Error bounds on the occupation of 10a₁ in disiloxane

Disiloxane, H₆OSi₂, has the SMILES [SiH3]O[SiH3], whose order numbers its heavy atoms. The conformer taken has these (x, y, z) in Å and their images under x → −x and y → −y: Si1 (0, 1.62, 0), O2 (0, 0, 0), H on Si1 (−1.22, 2.09, −0.70), H on Si1 (0, 2.09, 1.41). Ĥ is the Coulomb Hamiltonian of 8 electrons (34 more are frozen) in 8 orbitals: 2a₂² 7b₂² 3b₁² 9a₁² of Hartree–Fock (RHF) in cc-pVDZ, and the span of their 4 most occupied MP2 natural virtuals. Its rounded integrals define a finite-basis problem, not the continuum one. Energies are in mEh, with totals counted from E(RHF) = −656.284 Eh. The Fock levels are 2a₂ −487 (65% on H), 7b₂ −486 (65% on H), 3b₁ −442 (57% on H), 9a₁ −441 (57% on H), 10a₁ 504 (52% on H), 11a₁ 508 (32% on H), 4b₁ 509 (32% on H) and 8b₂ 522 (51% on H). Percentages are uncertified weights of orbitals on atoms (all H together) and, below, of vectors in excitations i → a of the RHF determinant (only the largest are listed).

ψ is the lowest of 468 ¹A₁ states (in C₂v), and A is the occupation of 10a₁, the number of electrons in that orbital. Operators are projected on these states. Enclose ⟨A⟩ in ψ from the means E, a and standard deviations σ, Δ of Ĥ, A in trial states φ: the normalized Møller–Plesset wavefunctions through a given order. A sharp floor under the second level may be used. Bounds are rounded outwards. Widths are taken from the printed bounds; other table entries, intermediate steps and diagnostics use unrounded values.

As an exception, ratios quoted in the text come from the printed numbers. Bounds on sin θ are rounded up, and the worst-case cos θ down.

The one-electron matrix of A has the rounded eigenvalues 0 (×7), 1. Filling the unrounded ones from either end with 4 pairs gives A₋ = 0 ≤ A ≤ A₊ = 2. The determinant is an eigenstate of A, with Δ = 0, and its σ² = 160² is 13% 2a₂ 3b₁ → 10a₁ 8b₂, 12% 7b₂ 9a₁ → 10a₁ 8b₂ and 7.2% 9a₁² → 11a₁². The second ¹A₁ level (50% 9a₁ → 10a₁), rounded down, is β = 690. A verified Cholesky factorization of Ĥ − β plus a rank-one term proves that only ψ lies below it (this step needs the whole matrix, and is not timed below).

Write ψ = φ cos θ + χ sin θ, with χ ⊥ φ. Any admixture of levels above β adds to the spread of φ's energy, so (Temple, Eckart) tan θ ≤ σ/(β − E), which for order 1 is 45.01/(690 + 16.4): at worst, sin θ = 0.0636 and cos θ = 0.9979. If B ⪰ 0 has mean b in φ, Cauchy–Schwarz gives ⟨B⟩ ≥ ⟨ψ|B|φ⟩²/b ≥ (b cos θ − Δ sin θ)²/b for a positive bracket (Weinhold). Here a = 0.004 and Δ = 0.07769. For B = A the bracket is 0.004×0.9979 − 0.07769×0.0636 = −0.001, which adds nothing to A₋. For B = 2 − A the bracket is 1.996×0.9979 − 0.07769×0.0636 = 1.987, so ⟨A⟩ ≤ 2 − 1.987²/1.996 < 0.023.

The same steps for each trial state, with the milliseconds taken to find it, give:
φ | dimension | ms | E | σ | a | Δ | sin θ ≤ | lower | upper
RHF | 1 | <0.1 | 0.0 | 160 | 0.000 | 0 | 0.227 | A₋ | 0.11
order 1 | 45 | 0.2 | −16.4 | 45.0 | 0.004 | 0.0777 | 0.0636 | A₋ | 0.023
order 2 | 319 | 0.3 | −17.7 | 14.8 | 0.0069 | 0.0983 | 0.0209 | 0.0034 | 0.0119
order 3 | 463 | 0.4 | −17.8 | 5.02 | 0.0078 | 0.105 | 0.00710 | 0.0064 | 0.0095
order 4 | 468 | 0.5 | −17.9 | 1.72 | 0.0081 | 0.106 | 0.00244 | 0.0076 | 0.0087
order 6 | 468 | 0.6 | −17.9 | 0.202 | 0.00825 | 0.107 | 0.000286 | 0.00818 | 0.00832
order 8 | 468 | 0.8 | −17.9 | 0.0233 | 0.008259 | 0.107 | 3.30×10⁻⁵ | 0.008252 | 0.008267

The width at order 8 is 0.18% of 0.00826, the distance from RHF's 0 to the uncertified true 0.00826.

Diagonalization (uncertified) gives E₀ = −17.85 and ⟨A⟩ = 0.0082600, and locates the slack. For some of the trial states, the table compares the bound on sin θ that an exact E₀ would allow with the true value, and then shows what the error χ is made of and how much it changes ⟨A⟩:
φ | E − E₀ | Eckart's √((E − E₀)/(β − E₀)) | true sin θ | χ | cosine of χ and (A − a)φ | linear term, sin 2θ ⟨χ, Aφ⟩ | ⟨A⟩ − a
order 1 | 1.4 | 0.046 | 0.032 | 91% doubles | 0.66 | 0.0033 | 0.0040
order 2 | 0.15 | 0.015 | 0.010 | 82% doubles | 0.65 | 0.0013 | 0.0014
order 3 | 0.015 | 0.0047 | 0.0032 | 73% doubles | 0.62 | 0.00042 | 0.00043
order 4 | 0.0017 | 0.0016 | 0.0010 | 64% doubles | 0.59 | 0.00013 | 0.00013
order 6 | 2.0×10⁻⁵ | 0.00017 | 0.00010 | 44% doubles | 0.50 | 1.1×10⁻⁵ | 1.1×10⁻⁵

At order 2, the bound on sin θ is 2.1 times the truth: it allows for an error only 708 above E₀, while the root-mean-square excitation is 1460.

With order 8's sin θ ≤ 3.30×10⁻⁵, other observables are bounded too:
observable | range | RHF | a | Δ | lower | upper
electron repulsion, Σ1/r_ij over pairs of the 8 active electrons (in Eh) | [5.94, 8.1] | 6.2376 | 6.202394 | 0.246 | 6.202378 | 6.202411
kinetic energy, ½Σp² over the 8 active electrons (in Eh) | [6.9, 18.2] | 8.3544 | 8.37440 | 1.27 | 8.37431 | 8.37449